Dicke model of 20 + 5 qubits with a diamagnetic term and a direct dipole coupling

Qubits with Pauli matrices X, Y, Z form groups of N = 20 and 5, and Σₛ sums over group s. They couple to an untruncated mode through q = a + a† and yₛ = ΣₛXᵢ/√Nₛ. In units of a's quantum,
H = a†a + 0.125Σ₁Zᵢ + 0.5Σ₂Zᵢ + 0.1q² + 0.5qy₁ + 0.3qy₂ + 0.1y₂².
Enclose the ground energy E over all spin sectors, and ⟨q²⟩.

Bounds are rounded outwards (lower ones down, upper ones up), and product states' energies are rounded up. Gaps come from the printed numbers.

With |A|² = A†A, a†a = |a − a†|²/4 + q²/4 − 1/2, so the commuting coordinates x = (q, y₁, y₂) have the potential xᵀKx/4, with K = [1.4, 1, 0.6; 1, 0, 0; 0.6, 0, 0.4]. The qubits' splittings are Δ = 0.25, 1. If each group were an oscillator (Holstein–Primakoff), the squared frequencies would be the eigenvalues of diag(1, 0.25, 1)(K + diag(0, 0.25, 1)), so z³ − 2.8625z² + 1.525z + 0.25 = 0 and z ≈ −0.131, 0.927, 2.07. A negative root means that ⟨X⟩ = 0 is unstable at large N, so there is no estimate. A product state with ⟨X⟩ = 0.956, 0.615, and each mode in its best Gaussian state, gives E ≤ −7.0073. Ritz's method on 2976 permutation-symmetric states about it gives E ≤ −7.0381, a gain of C ≈ 0.0308.

From below, subtract |A|²/4 for one operator A on each mode and each qubit, as if the ground state were a Gaussian in x.
For a: A = (a − a†) + 1.161q + 0.893y₁ + 0.296y₂. Its commutator leaves (1.161 − 1)/2 = 0.0805.
For a qubit of group 1: A = −icY + 0.923(X − y₁/√20) + (0.081q + 0.083y₁ − 0.027y₂)/√20. Its own X has the weight 0.923 + (0.083 − 0.923)/20 = 0.881, so c = 0.25/0.881 ≈ 0.28377 makes the commutator supply 0.125Z. In the sum over the group, Σ(X − y/√N)² = N − y² and its cross terms cancel, so the group costs 20(c² + 0.923²)/4 ≤ 4.6623.
For a qubit of group 2: A = −icY + 1.098(X − y₂/√5) + (0.209q − 0.213y₁ + 1.23y₂)/√5. Its own X has the weight 1.098 + (1.23 − 1.098)/5 = 1.1244, so c = 1/1.1244 ≈ 0.88936, and the cost is 5(c² + 1.098²)/4 ≤ 2.4958.
Let W's rows be the linear forms in x that end each A. What is left of K is
K + diag(0, 0.923², 1.098²) − WᵀW = [0.001837, 0.001021, 0.001461; 0.001021, 0.002222, −0.000097; 0.001461, −0.000097, 0.004359].
That is positive semidefinite, with the nonzero pivots 0.0018, 0.0017, 0.0027, so E ≥ 0.0805 − 4.6623 − 2.4958 = −7.0776.

With more digits, and with parts of W left out:
restriction | lower bound | gap/C | time
no x in the mode's A (adiabatic) | −7.603 | 18 | 20 ms
W diagonal | −8.058 | 33 | 20 ms
no q in the qubits' A | −7.088 | 1.6 | 20 ms
no y in the mode's A | −7.584 | 18 | 20 ms
no restriction | −7.0702 | 1.0 | 20 ms

Re-optimized squares give H + 0.05q² ≥ −6.472 and H − 0.05q² ≥ −7.9078. Subtracting E ≤ −7.0381 and dividing shows 11.322 ≤ ⟨q²⟩ ≤ 17.394 in the ground state, where a's vacuum has 1.

With one thing changed, and C taken afresh in each row:
change | product state's ⟨X⟩ | its energy | oscillator estimate | E | gap/C
mode–qubit couplings × 0.25 | 0, 0 | −4.808392 | −4.828324 | [−4.827129, −4.827109] | 0.0011
× 0.5 | 0, 0 | −4.80839 | −4.87681 | [−4.87419, −4.87380] | 0.0060
× 0.75 | 0.831, 0.325 | −5.253 | unstable | [−5.343, −5.302] | 0.84
× 1.5 | 0.993, 0.907 | −13.688 | unstable | [−13.725, −13.699] | 2.4
× 2 | 0.998, 0.972 | −23.9340 | unstable | [−23.9562, −23.9385] | 3.9
each N × 4 | 0.956, 0.598 | −28.493 | unstable | [−28.556, −28.525] | 0.97
each N × 20 | 0.955, 0.593 | −143.093 | unstable | [−143.156, −143.125] | 0.97